The mixture A₅B₄C in a one-dimensional trap, with contact forces

Five bosons A of mass 1, four bosons B of mass 3 and one particle C of mass 1 move in ℝ, each with p²/2m + ½mx² (ħ = ω = 1). A pair at distance r has V = 0.1δ(r) for AA, V = −0.3δ(r) for AB, V = −0.1δ(r) for AC, V = 0.1δ(r) for BB and V = 0.1δ(r) for BC. E is the ground-state energy.

Bounds, including those on the pairs' levels, are rounded outwards (lower ones down, upper ones up). The gap and percentages come from the printed numbers.

The total mass is 5 + 12 + 1 = 18. Post's identity makes H − 1/2 a sum of pair terms ½wp² + ½kr² + V, with k = mm′/18 and w = (m + m′)²/(18mm′). For gδ(r) the lowest level is η√(wk), where 2Γ(¾ − η/2)/Γ(¼ − η/2) = −γ and γ = g/(w³k)^¼.
pair | number | k | w | √(wk) | γ | η | level ≥
AA | 10 | 1/18 | 2/9 | 0.11111 | 0.6364 | 0.78303 | 0.0870
AB | 20 | 1/6 | 8/27 | 0.2222 | −1.16913 | −0.5528 | −0.1229
AC | 5 | 1/18 | 2/9 | 0.1111 | −0.636396 | 0.0368 | 0.0040
BB | 6 | 1/2 | 2/9 | 0.3333 | 0.3674 | 0.6802 | 0.2267
BC | 4 | 1/6 | 8/27 | 0.2222 | 0.3897 | 0.6895 | 0.1532
So E ≥ 0.5 + 10 × 0.0870 − 20 × 0.1229 + 5 × 0.0040 + 6 × 0.2267 + 4 × 0.1532 = 0.9050.

The internal kinetic energy of A₅ and B₄ can be reshared, since any normalized mix of pᵢ − P/N, pⱼ − P′/N′ and two species' relative momentum is conjugate to r, with P and P′ their total momenta. A share s from N bosons of total mass M gives like pairs w = 4s/M, and n unlike pairs √w = Σ√(s(N − 1)²/Mn) + √((M + M′)²/18MM′n). A gives 0.084 (was 5/18) to AA, 0.872 (was 2/3) to AB and 0.044 (was 1/18) to AC; B gives 0.731 (was 5/18) to AB, 0.25 (was 2/3) to BB and 0.019 (was 1/18) to BC (80 ms to optimize).
pair | w, rounded down | √(wk) | γ | η | level ≥
AA | 0.084 × 4/5 ≥ 0.067200 | 0.06110 | 1.5606 | 1.0150 | 0.0620
AB | [√(0.872 × 4/25) + √(0.731 × 3/80) + √(289/21600)]² ≥ 0.42871 | 0.2673 | −0.8862 | −0.2134 | −0.0571
AC | [√(0.044 × 16/25) + √(2/25)]² ≥ 0.20308 | 0.1062 | −0.6809 | −0.0046 | −0.0005
BB | 0.25 × 1/3 ≥ 0.083333 | 0.2041 | 0.7667 | 0.8258 | 0.1685
BC | [√(0.019 × 3/16) + √(169/864)]² ≥ 0.25195 | 0.20492 | 0.4401 | 0.71009 | 0.1455
Now E ≥ 0.5 + 10 × 0.0620 − 20 × 0.0571 − 5 × 0.0005 + 6 × 0.1685 + 4 × 0.1455 = 1.5685.

From above take exp(−½Σar²), with a = 0.04 for AA, 0.31 for AB, 0.074 for AC, 0.43 for BB and 0.14 for BC. A pair has ⟨r²⟩ = (1/2)R and ⟨δ⟩ = 1/√(πR), where R is its resistance in a network of conductances a. Modes within A have stiffness 5 × 0.04 + 4 × 0.31 + 1 × 0.074 = 1.514 and within B have stiffness 5 × 0.31 + 4 × 0.43 + 1 × 0.14 = 3.41. Energies are rounded up.
pair | R | (1/4)a(1/m + 1/m′) | (1/4)kR | ⟨V⟩ | all such pairs
AA | 2/1.514 ≈ 1.321 | 0.0200 | 0.0184 | 0.0491 | 0.8750
AB | (4/5)/1.514 + (3/4)/3.41 + 1/6.423 ≈ 0.9040 | 0.1034 | 0.0377 | −0.1780 | −0.7380
AC | (4/5)/1.514 + 1/0.8836 ≈ 1.660 | 0.0370 | 0.0231 | −0.0437 | 0.0820
BB | 2/3.41 ≈ 0.5865 | 0.0717 | 0.0734 | 0.0737 | 1.3128
BC | (3/4)/3.41 + 1/0.9092 ≈ 1.320 | 0.0467 | 0.0550 | 0.0492 | 0.6036
With the centre of mass, E ≤ 2.6354.

So 1.5685 ≤ E ≤ 2.6354. The gap 1.0669 is 22% of the trial state's Σ|⟨V⟩| = 4.91, and resharing closed 38% of Post's. Gaussians of the unrounded widths overshoot the reshared levels by totals of 0.1822 for AA, 0.7071 for AB, 0.0524 for AC, 0.0847 for BB and 0.0257 for BC, leaving 0.0148 for the trial state's extra kinetic energy and rounding. Attraction wins, as E is below the free 5.

Changing only AB gives:
V for AB | A's share to AB | Post | reshared | upper
0.3δ(r) | 0.66 | 7.517 | 7.541 | 8.377
−0.15δ(r) | 0.781 | 3.733 | 3.865 | 4.297
−0.6δ(r) | 0.953 | −8.595 | −4.919 | −1.464